The ground-state spin of Mn₈ as a triangular trapezohedron

Sites 1, 2, 5, 6 are Mn³⁺ (s = 2); sites 3, 4, 7, 8 are Mn²⁺ (s = 5/2). H = Σ J Sᵢ·Sⱼ over 12 bonds (model values, cm⁻¹):
J = −8 on 1–2, 1–6, 5–6
J = 6 on 3–7, 4–8
J = 4 on 1–7, 2–8, 5–7, 6–8
J = 2 on 2–3, 3–4, 4–5
Without diagonalizing, which total spin from 0 to 18 has the least energy E(S)? M is the total Sᶻ.

Bounds, including those in the coupled state's steps, are rounded outwards (lower ones down, upper ones up) unless marked “about”. Differences and the percentage come from the printed bounds.

Lieb–Mattis fails on the loop 1–2–3–7–1, with its 3 antiferromagnetic bonds. A best collinear state turns 7, 8 down and frustrates 2–3, 3–4, 4–5, for an energy −283.5 + 2×32.5 = −218.5 and |M| = 8.

S(A) sums the spins on the sites A, and a ⊗ b → c gives the sizes of two spins and of their sum. In a coupled state Sᵢ acts as gᵢS(A) (projection theorem), with g = 1 at first. Joining A to B adds the energy K times the product S(A)·S(B), where K = Σ J gᵢgⱼ over the bonds between them:
  Align S(1,3,5,6) to 17/2: g = 4/17 for s = 2 and 5/17 for s = 5/2, inner bonds −2×8×4 = −64.
  Align S(2,4) to 9/2: g = 4/9 for s = 2 and 5/9 for s = 5/2.
  S(1,3,5,6) with S₇, 17/2 ⊗ 5/2 → 6: product (42 − 80.75 − 8.75)/2 = −23.75, K = 2×4×(4/17) + 6×(5/17) = 62/17, energy −2945/34; g scales by (80.75 − 23.75)/42 = 19/14 and −5/14.
  S(1,3,5,6,7) with S(2,4), 6 ⊗ 9/2 → 21/2: product (120.75 − 42 − 24.75)/2 = 27, K = −8×(38/119)×(4/9) + 2×(95/238)×(4/9) + 2×(95/238)×(5/9) + 2×(38/119)×(5/9) = 19/1071, energy 57/119; g scales by (42 + 27)/120.75 = 4/7 and 3/7.
  S(1…7) with S₈, 21/2 ⊗ 5/2 → 8: product (72 − 120.75 − 8.75)/2 = −28.75, K = 4×(4/21) + 6×(5/21) + 4×(152/833) = 7298/2499, energy < −83.96.
So min E ≤ −64 − 2945/34 + 57/119 − 83.96 < −234.09, with S = 8. A matrix-product state certifies E(6) ≤ −259.72. Any sector with a lower bound above that is out.

Split H − 25M into solvable pieces, whose minima add up to a lower bound. M′ is a piece's own M:
  −8 S₁·S₂ is least at 2 ⊗ 2 → 4: 8×(−4) = −32; likewise S₅·S₆
  −8 S₁·S₆ is least at 2 ⊗ 2 → 4: 8×(−4) = −32
  S₂·S₃ − 3.5M′ is least at 2 ⊗ 5/2 → 5/2: −3 − 3.5×(5/2) = −11.75; likewise S₄·S₅
  4 S₃·S₇ − 4.5M′ is least at 5/2 ⊗ 5/2 → 1: 4×(−7.75) − 4.5×1 = −35.5; likewise S₄·S₈
  S₃·S(2,4) − 5M′ is least at 5/2 ⊗ 9/2 → 4: −6.75 − 5×4 = −26.75; likewise S₄·S(3,5)
  S₇·S(1,3) − 4M′ is least at 5/2 ⊗ 9/2 → 3: −10.75 − 4×3 = −22.75; likewise S₈·S(4,6)
  3 S₇·S(1,5) − 13.5M′ is least at 5/2 ⊗ 4 → 7/2: 3×(−6.5) − 13.5×(7/2) = −66.75; likewise S₈·S(2,6)
  S₇·S(3,5) − 3M′ is least at 5/2 ⊗ 9/2 → 2: −13.75 − 3×2 = −19.75; likewise S₈·S(2,4)
Bonds in several pieces get their full J: 3 + 1 = 4 on 1–7, 2–8; 2×1 = 2 on 2–3, 3–4; 4 + 2×1 = 6 on 3–7 (and bonds equivalent by symmetry). The pieces' fields total 13.5 + 4 = 17.5 on 1, 6; 13.5 + 5 + 3.5 + 3 = 25 on 2, 5; 2×5 + 4.5 + 4 + 3.5 + 3 = 25 on 3, 4; 13.5 + 4.5 + 4 + 3 = 25 on 7, 8. The field missing on single spins costs at most 2×7.5×2 = 30. The sum is −2×32 − 32 − 2×11.75 − 2×35.5 − 2×26.75 − 2×22.75 − 2×66.75 − 2×19.75 − 30 = −492.5, so at M = S, E(S) ≥ −492.5 + 25S. That reaches −259.72 at S ≈ 9.31, and excludes S ≥ 10.

A moment bound minimizes ⟨H⟩ requiring only ⟨O†O⟩ ≥ 0 for spin polynomials O of a given degree (at degree 3, scalars and vectors on connected sites), and that S² acts as S(S+1) in the moments used. Optimality adds two facts about a sector's lowest state: ⟨[H, Sᵢ·Sⱼ×Sₖ]⟩ = 0, and ⟨[O, [H, O]]⟩ ≥ 0 for O = Σ c Sᵢ·Sⱼ. Certified bounds on E(S) (costs are for S = 6), with a dash where one wasn't run:
S | multiplets | degree 1 (16 moments, <0.1 s) ≥ | degree 2 (230, 0.1 s) ≥ | + optimality (230, 0.3 s) ≥ | + degree 3 (1344, 2 s) ≥ | trial ≤
0 | 1650 | −262.16 | −207.59 | – | – | –
1 | 4735 | −290.30 | −224.96 | – | – | –
2 | 7221 | −307.60 | −239.57 | – | – | –
3 | 8844 | −321.48 | −251.22 | – | – | –
4 | 9500 | −331.97 | −259.09 | – | – | −255.40
5 | 9250 | −338.93 | −262.36 | −261.78 | −259.67 | −259.54
6 | 8290 | −342.16 | −261.76 | −261.40 | −259.82 | −259.72
7 | 6890 | −341.39 | −257.12 | −256.87 | −255.68 | −255.61
8 | 5326 | −336.18 | −247.83 | – | – | −234.09
9 | 3829 | −325.41 | −227.18 | – | – | –
The spins not listed are already excluded.

Degree 1 removes none; degree 2 removes S = 0 to 4, 7, 8 and 9; optimality removes none; degree 3 removes S = 5. E(6) is enclosed to 0.1 cm⁻¹ (0.039% of 259.72). So the ground state has S = 6, and not the collinear 8. The lowest level of another spin lies between −259.67 + 259.72 = 0.05 and −259.54 + 259.82 = 0.28 cm⁻¹ higher. In H − hM, no higher spin crosses before h = −255.68 + 259.72 = 4.04 cm⁻¹, about 4.3 T at g = 2 (0.9337 cm⁻¹ per tesla).

Uncertified mean ⟨Sᶻᵢ⟩ at M = S = 6 in the last relaxation (trial state in brackets): 1.92 (1.92) on {1,6}, 1.70 (1.70) on {2,5}, 0.91 (0.91) on {3,4}, −1.53 (−1.53) on {7,8}.